Positive operators on three qubits: is (A + B)² ≥ A²?

X, Y, Z are Pauli matrices, and a string is a product of them. Show that A and B are nonnegative, and decide whether (A + B)² ≥ A², as it would be for numbers.
  (a) A = 4 + Z₁X₂ + 3Z₂Z₃; B = 3 + Z₁ − Z₃ − X₂Z₃
  (b) A = 5 − Z₁X₂ − 4Z₂Z₃; B = 5 − 3Z₁ + Z₃ + X₂Z₃
  (c) A = 5 − 2Z₁X₂ − 4Z₂Z₃; B = 5 − Z₁ − 3Z₃ − X₂Z₃
  (d) A = 7 + 4Z₁X₂ − 4Z₂Z₃; B = 11 + 4Z₁ − 4Z₃ + 3X₂Z₃

Bounds are rounded outwards (lower ones down, upper ones up).

(a) A sum Σ aP of mutually anticommuting strings squares to Σ a², so it is at least −√(Σ a²). Splitting the terms into such groups,
  Z₁X₂ + 3Z₂Z₃ ≥ −√(1 + 9) = −√10
and A ≥ 4 − √10 ≥ 0.83. Likewise
  Z₁ − Z₃ − X₂Z₃ ≥ −3 (term by term)
and B ≥ 0. If A and B commuted, that would settle it. But AB − BA = −6iY₂.

Anticommuting pairs drop out of the symmetric product: AB + BA = 24 + 2X₂ − 2Z₁X₂Z₃ − 2Z₁Z₃ + 6Z₁X₂ + 6Z₁Z₂Z₃ − 6Z₂ + 18Z₂Z₃ + 8Z₁ − 8Z₃ − 8X₂Z₃, and B² = 12 − 2Z₁Z₃ − 2Z₁X₂Z₃ + 6Z₁ + 2X₂ − 6Z₃ − 6X₂Z₃. The question is whether M = (A + B)² − A² = AB + BA + B² = 36 + 2H is nonnegative, where H = 2X₂ − 2Z₁X₂Z₃ − 2Z₁Z₃ + 3Z₁X₂ + 3Z₁Z₂Z₃ − 3Z₂ + 9Z₂Z₃ + 7Z₁ − 7Z₃ − 7X₂Z₃.

Take the state (unnormalized, with Z = 1 on ↑):
  2|↓↑↑⟩ + 3|↓↓↑⟩ on sites 1, 2 and 3, with ⟨Z₁⟩ = ⟨Z₁Z₃⟩ = −1, ⟨X₂⟩ = ⟨X₂Z₃⟩ = 12/13, ⟨Z₂⟩ = ⟨Z₂Z₃⟩ = −5/13, ⟨Z₃⟩ = 1, ⟨Z₁X₂⟩ = ⟨Z₁X₂Z₃⟩ = −12/13, ⟨Z₁Z₂Z₃⟩ = 5/13
This gives ⟨H⟩ = 2·(12/13) − 2·(−12/13) − 2·(−1) + 3·(−12/13) + 3·(5/13) − 3·(−5/13) + 9·(−5/13) + 7·(−1) − 7 − 7·(12/13) = −243/13 ≤ −18.6923. Then ⟨M⟩ = 36 + 2·(−243/13) = −18/13 ≤ −1.3846, so the inequality is false. M's least eigenvalue (uncertified) is about −1.416.

(b) Grouping the terms,
  −Z₁X₂ − 4Z₂Z₃ ≥ −√(1 + 16) = −√17
and A ≥ 5 − √17 ≥ 0.87. Likewise
  −3Z₁ + Z₃ + X₂Z₃ ≥ −5 (term by term)
and B ≥ 0. But AB − BA = −8iY₂.

Now AB + BA = 50 + 6X₂ − 2Z₁X₂Z₃ − 2Z₁Z₃ − 10Z₁X₂ + 24Z₁Z₂Z₃ − 8Z₂ − 40Z₂Z₃ − 30Z₁ + 10Z₃ + 10X₂Z₃, and B² = 36 − 6Z₁Z₃ − 6Z₁X₂Z₃ − 30Z₁ + 2X₂ + 10Z₃ + 10X₂Z₃. The question is whether M = AB + BA + B² = 86 + 2H is nonnegative, where H = 4X₂ − 4Z₁X₂Z₃ − 4Z₁Z₃ − 5Z₁X₂ + 12Z₁Z₂Z₃ − 4Z₂ − 20Z₂Z₃ − 30Z₁ + 10Z₃ + 10X₂Z₃.

Take the state:
  |↑↑↓⟩ + 2|↑↓↓⟩ on sites 1, 2 and 3, with ⟨Z₁⟩ = 1, ⟨X₂⟩ = ⟨Z₁X₂⟩ = 4/5, ⟨Z₂⟩ = −3/5, ⟨Z₃⟩ = ⟨Z₁Z₃⟩ = −1, ⟨X₂Z₃⟩ = ⟨Z₁X₂Z₃⟩ = −4/5, ⟨Z₂Z₃⟩ = ⟨Z₁Z₂Z₃⟩ = 3/5
This gives ⟨H⟩ = 4·(4/5) − 4·(−4/5) − 4·(−1) − 5·(4/5) + 12·(3/5) − 4·(−3/5) − 20·(3/5) − 30 + 10·(−1) + 10·(−4/5) = −44. Then ⟨M⟩ = 86 + 2·(−44) = −2, so the inequality is false. M's least eigenvalue is about −2.125.

(c) Grouping the terms,
  −2Z₁X₂ − 4Z₂Z₃ ≥ −√(4 + 16) = −2√5
and A ≥ 5 − 2√5 ≥ 0.52. Likewise
  −Z₁ − 3Z₃ − X₂Z₃ ≥ −5 (term by term)
and B ≥ 0. But AB − BA = 8iY₂.

Now AB + BA = 50 + 4X₂ + 12Z₁X₂Z₃ + 4Z₁Z₃ − 20Z₁X₂ + 8Z₁Z₂Z₃ + 24Z₂ − 40Z₂Z₃ − 10Z₁ − 30Z₃ − 10X₂Z₃, and B² = 36 + 6Z₁Z₃ + 2Z₁X₂Z₃ − 10Z₁ + 6X₂ − 30Z₃ − 10X₂Z₃. The question is whether M = AB + BA + B² = 86 + 2H is nonnegative, where H = 5X₂ + 7Z₁X₂Z₃ + 5Z₁Z₃ − 10Z₁X₂ + 4Z₁Z₂Z₃ + 12Z₂ − 20Z₂Z₃ − 10Z₁ − 30Z₃ − 10X₂Z₃.

Take the state:
  3|↑↑↑⟩ + 2|↑↓↑⟩ on sites 1, 2 and 3, with ⟨Z₁⟩ = ⟨Z₃⟩ = ⟨Z₁Z₃⟩ = 1, ⟨X₂⟩ = ⟨Z₁X₂⟩ = ⟨X₂Z₃⟩ = ⟨Z₁X₂Z₃⟩ = 12/13, ⟨Z₂⟩ = ⟨Z₂Z₃⟩ = ⟨Z₁Z₂Z₃⟩ = 5/13
This gives ⟨H⟩ = 5·(12/13) + 7·(12/13) + 5 − 10·(12/13) + 4·(5/13) + 12·(5/13) − 20·(5/13) − 10 − 30 − 10·(12/13) = −571/13 ≤ −43.9230. Then ⟨M⟩ = 86 + 2·(−571/13) = −24/13 ≤ −1.8461, so the inequality is false. M's least eigenvalue is about −1.889.

(d) Grouping the terms,
  4Z₁X₂ − 4Z₂Z₃ ≥ −√(16 + 16) = −4√2
and A ≥ 7 − 4√2 ≥ 1.34. Likewise
  4Z₁ − 4Z₃ + 3X₂Z₃ ≥ −11 (term by term)
and B ≥ 0. But AB − BA = −24iY₂.

Now AB + BA = 154 + 32X₂ − 32Z₁X₂Z₃ + 24Z₁Z₃ + 88Z₁X₂ − 32Z₁Z₂Z₃ + 32Z₂ − 88Z₂Z₃ + 56Z₁ − 56Z₃ + 42X₂Z₃, and B² = 162 − 32Z₁Z₃ + 24Z₁X₂Z₃ + 88Z₁ − 24X₂ − 88Z₃ + 66X₂Z₃. The question is whether M = AB + BA + B² = 316 + 4H is nonnegative, where H = 2X₂ − 2Z₁X₂Z₃ − 2Z₁Z₃ + 22Z₁X₂ − 8Z₁Z₂Z₃ + 8Z₂ − 22Z₂Z₃ + 36Z₁ − 36Z₃ + 27X₂Z₃.

Take the state:
  2|↓↑↑⟩ − |↓↓↑⟩ on sites 1, 2 and 3, with ⟨Z₁⟩ = ⟨Z₁Z₃⟩ = −1, ⟨X₂⟩ = ⟨X₂Z₃⟩ = −4/5, ⟨Z₂⟩ = ⟨Z₂Z₃⟩ = 3/5, ⟨Z₃⟩ = 1, ⟨Z₁X₂⟩ = ⟨Z₁X₂Z₃⟩ = 4/5, ⟨Z₁Z₂Z₃⟩ = −3/5
This gives ⟨H⟩ = 2·(−4/5) − 2·(4/5) − 2·(−1) + 22·(4/5) − 8·(−3/5) + 8·(3/5) − 22·(3/5) + 36·(−1) − 36 + 27·(−4/5) = −404/5 = −80.8. Then ⟨M⟩ = 316 + 4·(−80.8) = −7.2, so the inequality is false. M's least eigenvalue is about −7.267.